Bounding an observable with 2-RDM conditions: 6 electrons in 6 orbitals of ZnSH⁻

ZnSH⁻. It lies in the xy plane. Bond lengths in Å: Zn–S 2.25. We keep 6 electrons in 6 atom-centred combinations of RHF/def2-SVP orbitals, and freeze the other 42. They are 1 = sp(Zn→S), 2 = sp(S→Zn), 3 = pz(S), 4 = s(Zn), 5 = p(Zn), 6 = pz(Zn).

H = Σ h_pq E_pq + ½ Σ (pq|rs)(E_pq E_rs − δ_qr E_ps), where E_pq = a_p†a_q + b_p†b_q, and a and b annihilate up and down electrons. Our bounds are for this finite model, defined by these rounded integrals, with h_pq = h_qp, (pq|rs) = (qp|rs) = (rs|pq) and all others zero. Repulsion integrals under 2 were replaced by their mean field. All energies are in millihartree.
h11 = −1234, h22 = −2140, h33 = −1744, h44 = −1121, h55 = −1080, h66 = −1087, h12 = −304, h14 = −199, h15 = 7, h24 = −54, h25 = −3, h36 = −57, h45 = −3
(11|11) = 353, (11|22) = 326, (11|33) = 260, (11|44) = 273, (11|55) = 311, (11|66) = 314, (22|22) = 643, (22|33) = 463, (22|44) = 200, (22|55) = 248, (22|66) = 248, (33|33) = 471, (33|44) = 172, (33|55) = 207, (33|66) = 211, (44|44) = 287, (44|55) = 295, (44|66) = 297, (55|55) = 354, (55|66) = 313, (66|66) = 361
(12|12) = 12, (13|13) = 8, (14|14) = 39, (15|15) = 28, (16|16) = 30, (23|23) = 59, (24|24) = 2, (36|36) = 3, (45|45) = 62, (46|46) = 63, (56|56) = 22
(11|12) = 21, (11|14) = 29, (11|15) = −4, (11|24) = 7, (11|36) = 5, (22|12) = 15, (22|14) = 51, (22|15) = −3, (22|24) = −6, (22|25) = 2, (33|12) = 5, (33|14) = 39, (33|24) = −6, (33|25) = 2, (33|36) = −5, (33|45) = 2, (44|14) = −17, (44|15) = −3, (44|24) = 9, (44|36) = −3, (55|12) = 7, (55|14) = 13, (55|15) = −2, (55|24) = 6, (55|45) = 3, (66|12) = 9, (66|14) = 13, (66|15) = −3, (66|24) = 6
(12|14) = 11, (12|36) = 4, (13|16) = 9, (13|23) = 10, (13|26) = 2, (13|46) = 9, (14|24) = −5, (14|36) = 4, (15|45) = 18, (16|23) = 14, (16|34) = 2, (16|46) = 19, (23|46) = 10, (34|46) = −2

We want two-sided bounds on A = E62², twice the amplitude for moving a pair from sp(S→Zn) to pz(Zn), in the lowest singlet. Which conditions matter for it? The variational 2-RDM (two-electron reduced density matrix) lower bound, or bootstrap, is a semidefinite program. Its unknowns are the one- and two-body moments (expectation values), and it minimizes ⟨H⟩ under conditions that the true state meets. The moments that it finds, the minimizer, need not be those of any state. They can be taken real, and averaged over spin rotations and the changes of orbitals' signs that leave H unchanged. We start with the sum rules ⟨N⟩ = 6, ⟨E_pq N⟩ = 6⟨E_pq⟩ and ⟨S²⟩ = 0, and with ⟨O†O⟩ ≥ 0 for every O that removes two electrons (the P condition), adds two (Q) or moves one (G). To bound A, we minimize ⟨A⟩ or ⟨−A⟩ instead, with the ceiling ⟨H⟩ ≤ −5729.85, which is just above the energy of the trial state. At each step we try further conditions, going on to larger ones, up to a limit, if none gains much. We shortlist them by their results, and from that list keep the cheapest that narrows the range at least nine tenths as much as the best. Tables also give the gain in the energy bound.

For orbital 1, say, α1 = a1†a1, β1 = b1†b1, α1′ = 1 − α1, n1 = E11, m1 = 2 − n1, S1 is its spin, and z1, s1 and d1 project on zero, single and double occupation. A configuration lists the number of electrons in each orbital. We compare with a trial state, here the lowest singlet eigenvector, at −5729.853. Its main configurations, with their weights rounded down, are 022200 56.5%, 112200 30.8%, 021201 5.6%, 202200 2.4%, 111201 1.8%, 022020 0.75%. Numbers are computed in floating point unless they are called proved. Proved bounds are rounded outwards. Unproved energies and gains can be off by 1 in their last digit, as we round them so that they add up. Working uses the printed numbers, an expectation value given without working uses the unrounded moments, and a 0 may be a small number rounded.

The trial state has ⟨A⟩ = −0.0028. Adding λA to H, made Hermitian, would change its energy by λ⟨A⟩ − ½χλ² to second order, with χ = 0.774 per hartree. So actual states with a small extra energy g can shift ⟨A⟩ by about √(2χg). P, Q and G bound the energy by −5730.965, which is g = 1.115 below the ceiling, and that suggests a range of ±0.0415. Diagonalizing H + λA for all λ shows that actual singlet states within that g shift it by −0.0416 and +0.0416 at most.

Step 1. The range is −0.0546 to 0.0595, a width of 0.1141. We always look at the end that is further from the trial state's value. Here that is the upper end, the minimizer of ⟨−A⟩. We show a few of the moments, rounded, in units of 10⁻⁵. We mostly pick ones that differ a lot from the trial state's, or that A or a test below depends on.
moment | meaning | trial state | minimizer
d5 | p(Zn) doubly occupied | 1313 | 1417
d6 | pz(Zn) doubly occupied | 1166 | 1335
m2m4 | holes in sp(S→Zn) times holes in s(Zn) | 1971 | 2742
n1n5 | electrons in sp(Zn→S) times electrons in p(Zn) | 1030 | 1575
E14² | a pair from s(Zn) to sp(Zn→S) | −5278 | −7184
E62² | a pair from sp(S→Zn) to pz(Zn) | −276 | 5946
E12m2 | an electron from sp(S→Zn) to sp(Zn→S), times holes in sp(S→Zn) | 13159 | 12477
Against the trial state, the minimizer changes the terms of H that move no electrons by +0.95. Among the others, it saves most on moving a pair from s(Zn) to sp(Zn→S) (−0.74), then two electrons from pz(S) and s(Zn) to sp(Zn→S) and pz(Zn) (−0.53), then a pair from s(Zn) to p(Zn) (−0.41).

To find the numbered tests, we scan thousands of simple inequalities at the minimizer, and pick a few that it breaks, favouring short ones with a large estimated gain.

(1) An odd number of electrons in pz(S) leaves a net spin. With Y = m3 − 1 and T = S3 + 2 S5 + 2 S6, Y + 2Tz is odd, so its square is at least 1, and averaging over rotations gives 3Y² + 4T² ≥ 3.
⟨Y²⟩ = ⟨1 − m3 + 2 z3⟩ = 100000 − 8096 + 2(33) = 91970
⟨T²⟩ = ⟨¾ s3 + 3 s5 + 3 s6 + 4 S3·S5 + 4 S3·S6 + 8 S5·S6⟩ = ¾(8030) + 3(39) + 3(7821) + 4(−46) + 4(−5897) + 8(6) = 5878.5
⟨3Y² + 4T² − 3⟩ = 3(91970) + 4(5878.5) − 300000 = −576, which is impossible. The trial state gives 424.

(2) The spin of pz(S) can couple to pz(Zn) only while that holds one electron, and S3·S6 is −¾ in a singlet and ¼ in a triplet. So S3·S6 ≥ −¾ s6.
⟨¾ s6 + S3·S6⟩ = ¾(7821) + (−5897) ≈ −31, which is impossible. The trial state gives 25.5.

Erdahl's T1 condition is ⟨O†O + OO†⟩ ≥ 0 for any sum O of products of three annihilators. The three-body terms cancel.
(3) This tests the amplitude for moving a pair from s(Zn) to sp(Zn→S) with the T1 operators u = a1b1a2, v = a1a2b2 and w = a2a4b4, writing (u,v) for ⟨u†v + vu†⟩.
(u,u) = ⟨α1β1α2 + α1′β1′α2′⟩ = ⟨½ m2 + d1 − ½ n1m2⟩ = ½(38878) + 2514 − ½(43731) = 87.5
(v,v) = ⟨α1α2β2 + α1′α2′β2′⟩ = ⟨½ n1 + z2 − ½ n1m2⟩ = ½(39082) + 2429 − ½(43731) = 104.5
(w,w) = ⟨α2α4β4 + α2′α4′β4′⟩ = ⟨1 − ½ m2 − m4 + z4 + ½ m2m4⟩ = 100000 − ½(38878) − 5474 + 2696 + ½(2742) = 79154
(u,v) = ⟨−b1†b2α1 + b1†b2α2′⟩ = ⟨−½ E12n1 + ½ E12m2⟩ = −½(12499) + ½(12477) = −11
(u,w) = ⟨a1†b1†b4a4⟩ = ⟨½ E14²⟩ = ½(−7184) = −3592
(v,w) = ⟨−a1†b2†b4a4⟩ = ⟨−½ E14E24⟩ = −½(3415) = −1707.5
For O = 19u + 9v + w, (O,O) = 361(87.5) + 81(104.5) + 79154 + 342(−11) + 38(−3592) + 18(−1707.5) = −51787, which is impossible. The trial state gives 11774.

T2 is like T1, but for products of a creator followed by two annihilators. Braces limit O to some orbitals. Doublet or quartet limits O to that spin. We can ask that a few orbitals have a positive reduced density matrix, with only the electron numbers and spins that the other orbitals can complete. Its higher moments are new unknowns, shared with any other condition on those orbitals. The Brillouin conditions are ⟨[H, E_pq]⟩ = 0, which holds in any eigenstate.
A condition's cost is its number of Lagrange multipliers: one for an equation or inequality, and r(r + 1)/2 for each spin block with r rows, which makes 2034 for P, Q and G.
To search for good orbitals for a type of condition, we estimate the gains of many choices for the end that we look at, solve with up to three of the most promising, and list the best for that end. Other candidates may just take the orbitals of a numbered test. In all we solve with 17 conditions, and list 10. From a long list like this one we also drop some at random, but never the best of all for that end.
condition | cost | energy gain | least ⟨A⟩ | greatest ⟨A⟩ | width
(3) alone | 1 | 0.048 | −0.0541 | 0.0540 | 0.1081
density matrix of {3,6} | 15 | 0.000 | −0.0533 | 0.0592 | 0.1125
Brillouin conditions | 15 | 0.000 | −0.0545 | 0.0594 | 0.1139
(2) for every choice of orbitals | 30 | 0.000 | −0.0530 | 0.0592 | 0.1122
quartet T2 on {1,2,4} | 45 | 0.156 | −0.0500 | 0.0511 | 0.1011
(1) for every choice of orbitals | 60 | 0.000 | −0.0536 | 0.0588 | 0.1124
density matrix of {3,5,6} | 105 | 0.010 | −0.0526 | 0.0585 | 0.1111
density matrix of {1,2,4} | 105 | 0.331 | −0.0453 | 0.0432 | 0.0885
T1 on {1,2,4,6} | 220 | 0.089 | −0.0508 | 0.0478 | 0.0986
density matrices of {1,2,3}, {1,2,4} and {1,2,6} | 315 | 0.428 | −0.0375 | 0.0337 | 0.0712
The Brillouin conditions close 0% of the energy gap, and under 1% of the range. We keep the density matrices of {1,2,3}, {1,2,4} and {1,2,6}.

Step 2. We look at the upper end, the minimizer of ⟨−A⟩.
moment | meaning | trial state | minimizer
d5 | p(Zn) doubly occupied | 1313 | 1392
m3m4 | holes in pz(S) times holes in s(Zn) | 297 | 685
S3·S6 | spin correlation of pz(S) and pz(Zn) | −5747 | −5889
E14 | an electron from s(Zn) to sp(Zn→S) | 2397 | 2703
E62² | a pair from sp(S→Zn) to pz(Zn) | −276 | 3371

(4) W = 3 S3·S5 + 2 S2·S5 vanishes unless p(Zn) has an unpaired electron. If only orbital 3 has one too, W ≥ −9/4, and if only 2 has, W ≥ −3/2. If both have, W is 5/4 in the quartet and −5/4 ± ½√7 in the doublets. So, rounding down, W ≥ −(21/8) s5.
⟨(21/8) s5 + 3 S3·S5 + 2 S2·S5⟩ = (21/8)(39) + 3(−61) + 2(−10) ≈ −101, which is impossible. The trial state gives 1.8.

(5) Let T = S3 + S5 + S6, the spin of pz(S), p(Zn) and pz(Zn), and X = s3 − s5 − s6. If just 3 is singly occupied, X = 1 and a spin is left over, so T² ≥ ¾. Otherwise X ≤ 0. So T² ≥ ¾X.
⟨T² − ¾X⟩ = ⟨(3/2) s5 + (3/2) s6 + 2 S3·S5 + 2 S3·S6 + 2 S5·S6⟩ = (3/2)(39) + (3/2)(7814) + 2(−61) + 2(−5889) + 2(32) = −56.5, which is impossible. The trial state gives 53.

T2′ extends T2 by letting each of its two squares add its own single annihilators, on any of the same orbitals, to O. Three sets in braces give the orbitals for each of O's three factors.
We solve with 21 conditions, and list 10.
condition | cost | energy gain | least ⟨A⟩ | greatest ⟨A⟩ | width
Brillouin conditions | 15 | 0.010 | −0.0371 | 0.0334 | 0.0705
(5) for every choice of orbitals | 60 | 0.004 | −0.0372 | 0.0333 | 0.0705
density matrix of {2,3,5} | 105 | 0.048 | −0.0365 | 0.0326 | 0.0691
density matrix of {3,5,6} | 105 | 0.080 | −0.0357 | 0.0322 | 0.0679
(4) for every choice of orbitals | 120 | 0.042 | −0.0368 | 0.0329 | 0.0697
T2′ on {5}†{2,5}{3,6} | 146 | 0.040 | −0.0367 | 0.0328 | 0.0695
T1 on {1,4,5,6} | 220 | 0.119 | −0.0346 | 0.0300 | 0.0646
quartet T2 on {2,4,6}†{2,4,5,6}{3,4,5,6} | 465 | 0.125 | −0.0351 | 0.0312 | 0.0663
T1 on {1,2,3,4,6} | 875 | 0.278 | −0.0299 | 0.0262 | 0.0561
T2′ on {1,4,6}†{2,6}{1,3,6} | 1066 | 0.118 | −0.0335 | 0.0293 | 0.0628
We keep T1 on {1,2,3,4,6}.

Step 3. We look at the upper end, the minimizer of ⟨−A⟩.
moment | meaning | trial state | minimizer
d5 | p(Zn) doubly occupied | 1313 | 1382
m3m4 | holes in pz(S) times holes in s(Zn) | 297 | 585
S3·S5 | spin correlation of pz(S) and p(Zn) | 0 | −49
E62² | a pair from sp(S→Zn) to pz(Zn) | −276 | 2623
E64² | a pair from s(Zn) to pz(Zn) | −20044 | −20533

(6) The spin of p(Zn) can't pair fully with sp(S→Zn), pz(S) and s(Zn) at once. They have spin j ≤ 3/2, and its product with a spin ½ is at least −(j + 1)/2. So S5·(S2 + S3 + S4) ≥ −(5/4) s5.
⟨(5/4) s5 + S2·S5 + S3·S5 + S4·S5⟩ = (5/4)(35) + (−10) + (−49) + (−1) = −16.25, which is impossible. The trial state gives 0.7.

(7) An odd number of electrons in pz(S) leaves a net spin. With Y = m3 − 1 and T = S3 + 2 S5, Y + 2Tz is odd, so 3Y² + 4T² ≥ 3.
⟨Y²⟩ = ⟨1 − m3 + 2 z3⟩ = 100000 − 7959 + 2(42) = 92125
⟨T²⟩ = ⟨¾ s3 + 3 s5 + 4 S3·S5⟩ = ¾(7876) + 3(35) + 4(−49) = 5816
⟨3Y² + 4T² − 3⟩ = 3(92125) + 4(5816) − 300000 = −361, which is impossible. The trial state gives 16.1.

We solve with 22 conditions, and list 10.
condition | cost | energy gain | least ⟨A⟩ | greatest ⟨A⟩ | width
(6) alone | 1 | 0.011 | −0.0297 | 0.0261 | 0.0558
density matrix of {3,5} | 15 | 0.007 | −0.0297 | 0.0260 | 0.0557
Brillouin conditions | 15 | 0.017 | −0.0291 | 0.0257 | 0.0548
quartet T2 on {3,5,6} | 45 | 0.053 | −0.0285 | 0.0250 | 0.0535
quartet T1 | 210 | 0.002 | −0.0298 | 0.0262 | 0.0560
T1 on {1,4,5,6} | 220 | 0.120 | −0.0250 | 0.0229 | 0.0479
T2′ on {4,5,6}†{2,3}{5,6} | 673 | 0.031 | −0.0286 | 0.0247 | 0.0533
T1 on {1,2,4,5,6} | 875 | 0.159 | −0.0236 | 0.0199 | 0.0435
T2′ on {3,4,6}†{1,5}{4,5,6} | 1066 | 0.050 | −0.0277 | 0.0242 | 0.0519
quartet T2 on {1,2,3,4,6} | 1275 | 0.247 | −0.0201 | 0.0161 | 0.0362
We keep quartet T2 on {1,2,3,4,6}.

For comparison, we add whole conditions to P, Q and G in place of ours.
condition | cost | energy gap | width | width with the Brillouin conditions too
all of T1 | 2695 | 0.282 | 0.0451 | 0.0451
all of T2′ | 30201 | 0.006 | 0.0072 | 0.0072

For the conditions that we kept, the Lagrange multipliers write A and −A as constants plus terms with nonnegative expectation values (sum-of-squares certificates, too long to print). Rounding them and the trial state, checking in exact arithmetic and rounding the result outwards proves −0.0201 ≤ ⟨A⟩ ≤ 0.0162.